Closed-walk bounds for the Kitaev model on a 1/3-depleted square lattice, K = (2, 3, 3)

Spins 1/2, with their three Pauli matrices Γ, sit on an infinite square lattice with 1/3 of its sites removed. Its 2D cell has four sites (A1, A2, B1, B2), and A2(−1,0) is A2 shifted by (−1,0) cells. Each cell's five bonds form three symmetry classes:
class 1, K₁ = 2: A1–A2, A1–A2(−1,0) (making chains)
class 2, K₂ = 3: A1–B1, A2–B2(0,−1) (making dimers)
class 3, K₃ = 3: B1–B2 (making dimers)
A site uses a different Γ for each of its bonds in H = Σ K ΓᵢΓⱼ. Bound the ground-state energy per site, e, without assuming a flux sector.

Bounds are rounded outwards (lower ones down, upper ones up), and any percentage after “over” down. Gaps come from the printed bounds.

Kitaev's mapping turns H into free Majorana fermions with conserved bond signs uᵢⱼ = −uⱼᵢ = ±1. For the best signs, e = −⟨|ε|⟩/2, averaged over the eigenvalues ε of Mᵢⱼ = iKuᵢⱼ. Row sums show |ε| ≤ 7. The moments μₙ = ⟨εⁿ⟩ count closed walks, and odd loops cancel against their reverses. Let w₁, w₂ be the mean product of iu around these loops, from −1 (π flux) to 1:
w₁: A1–A2–A1(1,0)–B1(1,0)–B2(1,0)–A2(1,1)–A1(1,1)–A2(0,1)–B2–B1, one decagon a cell
w₂: A1–A2–A1(1,0)–A2(1,0)–A1(2,0)–B1(2,0)–B2(2,0)–A2(2,1)–A1(2,1)–A2(1,1)–A1(1,1)–A2(0,1)–B2–B1, one 14-site loop a cell
With ΣK² = 17 at A1 and 18 at B1,
  μ₂ = 35/2
  μ₄ = 951/2
  μ₆ = 14653
  μ₈ = 962767/2
  μ₁₀ = 32928435/2 + 58320w₁
  μ₁₂ = 579037521 + 7278336w₁
  μ₁₄ = 41567814939/2 + 573005664w₁ + 1306368w₂

Cauchy–Schwarz gives e ≥ −√μ₂/2 ≥ −2.0917. An even polynomial that touches t = |ε| from above at 5/2 and 11/2 uses more:
  940775 + 242124t² − 5552t⁴ + 64t⁶ − 901120t = (2t − 5)²(2t − 11)²(311 + 64t + 4t²) ≥ 0.
Averaging gives 901120⟨|ε|⟩ ≤ 3475761 for any flux. So e ≥ −3475761/1802240 > −1.9286.

For a trial sector, take u = 1 along each bond as listed. Then w₁ = 1 and w₂ = 1, and this sector has μ₄ = 951/2 and μ₆ = 14653. Hölder's inequality gives e ≤ −√(μ₂³/μ₄)/2 ≤ −1.6786, and polynomials under |ε| of degree 8, 12, 16, 20 and 60 give −1.7990, −1.8470, −1.8630, −1.8713 and −1.8836. An uncertified band sum is −1.8847.

Any even polynomial above |ε| on [0, 7] bounds e from below once every loop is given its worst flux. A linear program picks one of each degree, and Sturm's theorem checks it. The last two columns describe the uncertified optimum, and like the gap they use the loop relations.
degree | loop types | e ≥ | with loop relations | relative gap to −1.8836 | touches at t | w₁, w₂
2 | 0 | −2.0917 | −2.0917 | 11% | 4.2 | –
4 | 0 | −1.9975 | −1.9975 | 6.0% | 3.5, 7.0 | –
6 | 0 | −1.9277 | −1.9277 | 2.3% | 2.4, 5.6 | –
8 | 0 | −1.9135 | −1.9135 | 1.6% | 2.1, 5.3, 7.0 | –
10 | 1 | −1.9015 | −1.9015 | 0.95% | 1.8, 4.7, 6.1 | 1
12 | 1 | −1.8983 | −1.8983 | 0.78% | 1.6, 4.3, 5.9, 7.0 | 1
14 | 2 | −1.8937 | −1.8937 | 0.54% | 1.4, 3.5, 5.2, 6.3 | 1, 1
16 | 2 | −1.8921 | −1.8921 | 0.45% | 1.3, 3.2, 5.1, 6.2, 7.0 | 1, 1
18 | 4 | −1.8900 | −1.8900 | 0.34% | 1.2, 2.8, 4.7, 5.7, 6.4 | 1, 1
20 | 5 | −1.8895 | −1.8893 | 0.30% | 1.1, 2.7, 4.5, 5.5, 6.3, 7.0 | 1, 1
The 18 loop relations at degree 20 are the linear inequalities that follow when two loops' signs fix that of a third.

The best lower bound is the table's entry for degree 20 with loop relations, from a separate polynomial that isn't printed. So −1.8893 ≤ e ≤ −1.8836. At degree 20 with the loop relations, w₁ ≤ 0.12 would force e ≥ −1.8835, so over 56% of those decagons have zero flux; and w₂ ≤ −0.45 would force e ≥ −1.8835, so over 27% of those 14-site rings have zero flux. The 0.0057 between the bounds is too wide for this energy argument to fix the sign of w₂.